BeB⁸⁺ at a bond length of 1.5, 4pσ state: a lower bound for an excited state, by cutting at its nodes

An electron moves around two fixed nuclei on the z axis: A, of charge 5, at z = −0.75, and B, of charge 4, at z = 0.75. The boron nucleus is A, not B. The electron's distances are a from A and b from B. In atomic units, without the constant Coulomb energy between A and B,
  H = −∇²/2 + V, with V = −5/a − 4/b.
Use the prolate spheroidal coordinates λ = 2(a + b)/3 and μ = 2(a − b)/3, and let p = λ² − μ², so that λ ≥ 1, −1 ≤ μ ≤ 1 and V = 4μ/(3p) − 12λ/p. The eigenfunctions with angular momentum 0 about the axis can be taken to be a function of λ times a function of μ. E is the energy of the one with two nodes in λ and one node in μ, named here by its united-atom limit. Numerically, E ≈ −2.36968 (computed). The task is to prove E ≥ −2.375 without a basis set.

On functions of λ and μ, 1.125p(H + 2.375) acts as the sum of
  L = −(λ² − 1)∂²/∂λ² − 2λ∂/∂λ + 2.671875λ² − 13.5λ and
  M = −(1 − μ²)∂²/∂μ² + 2μ∂/∂μ + 1.5μ − 2.671875μ².
Let F be L's eigenvalue with two nodes, and G be M's with one node. If −2.375 is replaced by a higher energy, F + G falls, because p > 0, and it vanishes at E. So the claim is that F + G ≥ 0. Numerically F ≈ −0.7208 and G ≈ 0.7601, so the two lower bounds can afford to lose 0.0393 between them.

To bound an eigenvalue with n nodes, cut the range at any n points. Vanishing there is n conditions, so by the min–max principle the eigenvalue is at least the lowest of the pieces' own lowest eigenvalues, for functions that vanish at the cuts. Nothing is lost if the cuts are at the true nodes. By Barta's inequality, a piece's lowest eigenvalue is at least the infimum of w = Lφ/φ, or Mφ/φ, for any smooth φ that is positive inside it. Take φ to be exp(−S) times a factor that vanishes at the cuts, with separate coefficients in S on each piece. Each round works on one variable, and first tries moving its cuts, if any are free to move. If there are none, or that wins back too little of the loss, it adds a term instead. The terms to try are drawn at random from a short list, with some constants sized from the computed mean of λ on its outermost piece. They are judged by the total over the pieces, since moving the cuts can share out a gain. Optimized values are only computed. The losses come from the printed numbers, as does the final percentage, which is rounded up.

A hydrogen-like 4p orbital with this energy has its radial nodes at r ≈ 0.634 and 1.66. At that distance from the axis in the midplane, λ = √(1 + 16r²/9), so first cut at λ = 1.3 and 2.4.
On 1 ≤ λ ≤ 1.3, with φ = (1.3 − λ) exp(−αλ),
  w = −α²(λ² − 1) + (2α − 13.5)λ + 2.671875λ² − 2α(λ² − 1)/(1.3 − λ) + 2λ/(1.3 − λ).
The best choice is α ≈ 1.65, for which inf w ≈ −1.0.
On 1.3 ≤ λ ≤ 2.4, with φ = (2.4 − λ)(λ − 1.3) exp(−αλ),
  w = −α²(λ² − 1) + (2α − 13.5)λ + 2.671875λ² − (2 + 7.4λ − 6λ²)/((2.4 − λ)(λ − 1.3)) + 2α(3.7 − 2λ)(λ² − 1)/((2.4 − λ)(λ − 1.3)).
The best choice is α ≈ 1.26, for which inf w ≈ 0.9.
On λ ≥ 2.4, with φ = (λ − 2.4) exp(−αλ),
  w = −α²(λ² − 1) + (2α − 13.5)λ + 2.671875λ² + 2α(λ² − 1)/(λ − 2.4) − 2λ/(λ − 2.4).
The best choice is α ≈ 1.03, for which inf w ≈ −4.8.

First cut μ at the node of the united atom's spherical harmonic, μ = 0.
On −1 ≤ μ ≤ 0, with φ = −μ exp(−αμ),
  w = 2α(1 − μ²)/μ + 2 − α²(1 − μ²) + (1.5 − 2α)μ − 2.671875μ².
The best choice is α ≈ 0.000, for which inf w ≈ −2.17.
On 0 ≤ μ ≤ 1, with φ = μ exp(−αμ),
  w = 2α(1 − μ²)/μ + 2 − α²(1 − μ²) + (1.5 − 2α)μ − 2.671875μ².
The best choice is α ≈ 0.000, for which inf w ≈ 0.83.

Round 1. The bounds lose 4.1 on F and 2.9 on G, so work on F. The lowest piece is λ ≥ 2.4. A piece's level rises as it shrinks, so adjust the cuts numerically, towards equal bounds. Rounded, the new cuts are at λ = 1.33 and 2.65, and inf w on the pieces is −1.96, −1.95 and −1.95.

Round 2. The bounds lose 1.2 on F and 2.9 on G, so work on G. The lowest piece is −1 ≤ μ ≤ 0. A piece's level rises as it shrinks, so adjust the cut numerically, towards equal bounds. Rounded, the new cut is at μ = −0.33, and inf w on the pieces is −0.45 and −0.41.

Round 3. The bounds lose 1.2 on F and 1.2 on G, so work on F. An attempt to move the cuts gains little. The piece whose bound is furthest below its own computed level is λ ≥ 2.65, where the best S is about λ, for which w is 125.7, 5.9, −1.9, 7.6 and 68.2 at λ = 2.7, 3.1, 3.9, 5.8 and 9.6. Try another term in S:
  term | inf w on each piece
  1/(5 + λ) | −1.82, −1.61, 0.005
  ln(5 + λ) | −1.82, −1.63, −0.92
  1/λ | −1.84, −1.59, 1.12
  λ² | −1.82, −1.66, −1.95
On the unbounded piece, λ² or λ³ would send w to −∞, so neither is ever used there, and the last entry in such a row is just the old bound.
Keep 1/λ, which has the highest total, so that S = αλ + β/λ.

Round 4. The bounds lose 1.1 on F and 1.2 on G, so work on G. An attempt to move the cut gains little. The piece whose bound is furthest below its own computed level is −0.33 ≤ μ ≤ 1, where the best S is about 0.371μ, for which w is 1.9, 2.1, 1.9, 1.2 and 0.1 at μ = −0.3, 0, 0.3, 0.6 and 0.9. Try another term in S:
  term | inf w on each piece
  ln(2 + μ) | 0.15, 0.82
  μ⁶ | 0.01, 0.22
  ln(1 + μ²) | 0.11, 0.61
Keep ln(2 + μ), which has the highest total, so that S = αμ + β ln(2 + μ).

Round 5. The bounds lose 1.1 on F and 0.61 on G, so work on F. The lowest piece is 1 ≤ λ ≤ 1.33. A piece's level rises as it shrinks, so adjust the cuts numerically, towards equal bounds. Rounded, the new cuts are at λ = 1.297 and 2.517, and inf w on the pieces is −0.812, −0.795 and −0.806.

Round 6. The bounds lose 0.091 on F and 0.61 on G, so work on G. The lowest piece is −1 ≤ μ ≤ −0.33. A piece's level rises as it shrinks, so adjust the cut numerically, towards equal bounds. Rounded, the new cut is at μ = −0.413, and inf w on the pieces is 0.688 and 0.689.

Round 7. The bounds lose 0.091 on F and 0.072 on G, so work on F. An attempt to move the cuts gains little. The piece whose bound is furthest below its own computed level is λ ≥ 2.517, where the best S is about 1.37955λ + 5.7/λ, for which w is −0.377, −0.756, −0.752, 0.111 and 15.353 at λ = 2.6, 3, 3.7, 5.7 and 9.5. Try another term in S:
  term | inf w on each piece
  λ³ | −0.791, −0.711, −0.806
  1/(1 + λ) | −0.792, −0.692, −0.737
  ln(5 + λ) | −0.792, −0.694, −0.714
  1/(5 + λ) | −0.792, −0.690, −0.722
  ln(λ) | −0.792, −0.690, −0.725
Keep ln(5 + λ), which has the highest total, so that S = αλ + β/λ + γ ln(5 + λ).

Round 8. The bounds lose 0.071 on F and 0.072 on G, so work on G. An attempt to move the cut gains little. The piece whose bound is furthest below its own computed level is −0.413 ≤ μ ≤ 1, where the best S is about −1.5562μ + 4 ln(2 + μ), for which w is 5.473, 0.952, 0.690, 0.743 and 0.728 at μ = −0.3, 0, 0.3, 0.6 and 0.9. Try another term in S:
  term | inf w on each piece
  μ² | 0.7362, 0.7581
  1/(2 + μ) | 0.7296, 0.7516
  μ⁴ | 0.7337, 0.7377
Keep μ², which has the highest total, so that S = αμ + β ln(2 + μ) + γμ².

Round 9. The bounds lose 0.071 on F and 0.024 on G, so work on F. The lowest piece is 1 ≤ λ ≤ 1.297. A piece's level rises as it shrinks, so adjust the cuts numerically, towards equal bounds. Rounded, the new cuts are at λ = 1.2954 and 2.5154, and inf w on the pieces is −0.7363, −0.7351 and −0.7360.

Round 10. The bounds lose 0.016 on F and 0.024 on G, so work on G. The lowest piece is −1 ≤ μ ≤ −0.413. A piece's level rises as it shrinks, so adjust the cut numerically, towards equal bounds. Rounded, the new cut is at μ = −0.4156, and inf w on the pieces is 0.7549 and 0.7546.

The bounds are now about −0.7363 and 0.7546, whose sum is safely positive. So it is enough to prove F ≥ −0.745 and G ≥ 0.745. On each piece, try subsets of the terms, and keep the fewest that leave room for rounding. Round their coefficients one at a time, optimizing the rest again. With these rounded coefficients, each piece's inequality is one for a polynomial on an interval, and is proved by Bernstein subdivision:
  1 ≤ λ ≤ 1.2954: φ = (1.2954 − λ) exp(−S) with S = 6.658λ − 30 ln(5 + λ) gives w ≥ −0.745
  1.2954 ≤ λ ≤ 2.5154: φ = (2.5154 − λ)(λ − 1.2954) exp(−S) with S = 1.982λ + 0.16/λ − 5 ln(5 + λ) gives w ≥ −0.745
  λ ≥ 2.5154: φ = (λ − 2.5154) exp(−S) with S = 1.6245λ + 4.9/λ − 2.6 ln(5 + λ) gives w ≥ −0.745
  −1 ≤ μ ≤ −0.4156: φ = (−0.4156 − μ) exp(−S) with S = 0.39μ − 0.18 ln(2 + μ) − 0.27μ² gives w ≥ 0.745
  −0.4156 ≤ μ ≤ 1: φ = (0.4156 + μ) exp(−S) with S = 0.29μ − 0.28μ² gives w ≥ 0.745
Hence F + G ≥ 0, and E ≥ −2.375, which is within 0.23% of the computed E.